Spectral gap of a quantum graph with 14 vertices and 18 wires

The wires are AK, BC, DE, EH, FG, FJ, GH, GI, IJ of length 1; AB, AJ, BL, CD, CF, DM, EN, FI, HJ of length 2. The Hamiltonian is −d²/dx², with ψ continuous and outgoing slopes that add up to zero at each vertex, so λ₁ = 0. Bound the gap λ₂. Does an extra wire raise it or lower it?

Bounds are rounded outwards (lower ones down, upper ones up). Percentages and ratios come from the printed bounds.

Cutting AK, BL, DM or EN disconnects the graph, so rearrangement compares it only with an interval of the same length 27 (Nicaise): λ₂ ≥ π²/729 ≥ 0.0135.

From above, take ψ linear on each wire, with A = −7, B = −7, C = −2, D = 7, E = 7, F = 0, G = 1, H = 3, I = 0, J = −1, K = −8, L = −10, M = 10, N = 10.

wire | ℓ | ∫ψ′² | ∫ψ | ∫ψ²
AB | 2 | 0 | −14 | 98
AJ | 2 | 18 | −8 | 38
AK | 1 | 1 | −15/2 | 169/3
BC | 1 | 25 | −9/2 | 67/3
BL | 2 | 9/2 | −17 | 146
CD | 2 | 81/2 | 5 | 26
CF | 2 | 2 | −2 | 8/3
DE | 1 | 0 | 7 | 49
DM | 2 | 9/2 | 17 | 146
EH | 1 | 16 | 5 | 79/3
EN | 2 | 9/2 | 17 | 146
FG | 1 | 1 | 1/2 | 1/3
FI | 2 | 0 | 0 | 0
FJ | 1 | 1 | −1/2 | 1/3
GH | 1 | 4 | 2 | 13/3
GI | 1 | 1 | 1/2 | 1/3
HJ | 2 | 8 | 2 | 14/3
IJ | 1 | 1 | −1/2 | 1/3
all | 27 | 132 | 2 | 767

With its mean removed, λ₂ ≤ 132/(767 − 2²/27) = 3564/20705 ≤ 0.1722.

On all such functions, ∫ψ′² − 0.15∫ψ² has the diagonal (1.75, 1.75, 1.75, 1.75, 2.3, 2.7, 2.85, 2.3, 2.3, 2.7, 0.95, 0.4, 0.4, 0.4) and the off-diagonals −1.025 for ℓ = 1 and −0.55 for ℓ = 2. Of its pivots 1.75, 1.58, 1.08, 1.47, 1.59, 2.34, 2.40, 1.15, 1.19, −2.04, 0.446, 0.186, 0.168, 0.112, one is negative, so these functions' gap exceeds 0.15. The rest of a general ψ vanishes at the vertices, adds its energy without a cross term, and costs at least π²/4. By Cauchy–Schwarz, 1/λ₂ ≤ 1/0.15 + 4/π², so λ₂ ≥ 0.1414. Dividing the wires into equal elements, the same two arguments give:

length | nodes | lower | upper | width/upper | time
1 | 23 | 0.1623 | 0.1651 | 1.7% | 2 ms
1/2 | 50 | 0.16270 | 0.16338 | 0.42% | 2 ms
1/4 | 104 | 0.16279 | 0.16297 | 0.11% | 7 ms
1/8 | 212 | 0.162815 | 0.162858 | 0.026% | 30 ms

On a wire of length ℓ, a solution of energy k² is fixed by its end values, which allows an exact count. The number of levels below k² is Σ⌊kℓ/π⌋ plus the number of negative Gaussian pivots of the vertex matrix with diagonal Σ cot kℓ and off-diagonals −1/sin kℓ.

Here every kℓ is below π, so only the pivots count.

k | pivots, A to N | count
0.40351 | 4.26, 3.81, 2.55, 3.51, 3.79, 5.61, 5.87, 2.65, 2.67, −7.62, 0.975, 0.333, 0.319, 5.3×10⁻⁵ | 1
0.40352 | 4.26, 3.81, 2.55, 3.51, 3.79, 5.61, 5.87, 2.65, 2.67, −7.62, 0.975, 0.333, 0.319, −0.00011 | 2

The count alone gives 0.1628203 ≤ λ₂ ≤ 0.1628284, and its lower bound is 12 times the first one.

An extra wire adds both a connection and some length. The same count is repeated for four of the 91 pairs of vertices, starting where the trial ψ differs most.

added | ℓ | trial ψ at its vertices | new λ₂ ≥ | new λ₂ ≤ | change of midpoint
LM | 1 | −10, 10 | 0.18567 | 0.18568 | +14%
LM | 3 | −10, 10 | 0.13972 | 0.13973 | −14%
LM | 8 | −10, 10 | 0.072045 | 0.072046 | −56%
FM | 1 | 0, 10 | 0.17305 | 0.17306 | +6.3%
FM | 3 | 0, 10 | 0.16526 | 0.16527 | +1.5%
FM | 8 | 0, 10 | 0.10069 | 0.10070 | −38%
HM | 1 | 3, 10 | 0.16324 | 0.16325 | +0.26%
HM | 3 | 3, 10 | 0.14760 | 0.14761 | −9.3%
HM | 8 | 3, 10 | 0.088264 | 0.088265 | −46%
GJ | 1 | 1, −1 | 0.16565 | 0.16566 | +1.7%
GJ | 3 | 1, −1 | 0.16401 | 0.16402 | +0.73%
GJ | 8 | 1, −1 | 0.11807 | 0.11808 | −27%

Among these, the largest rise is 14%, for LM of length 1, and the largest fall is 56%, for LM of length 8.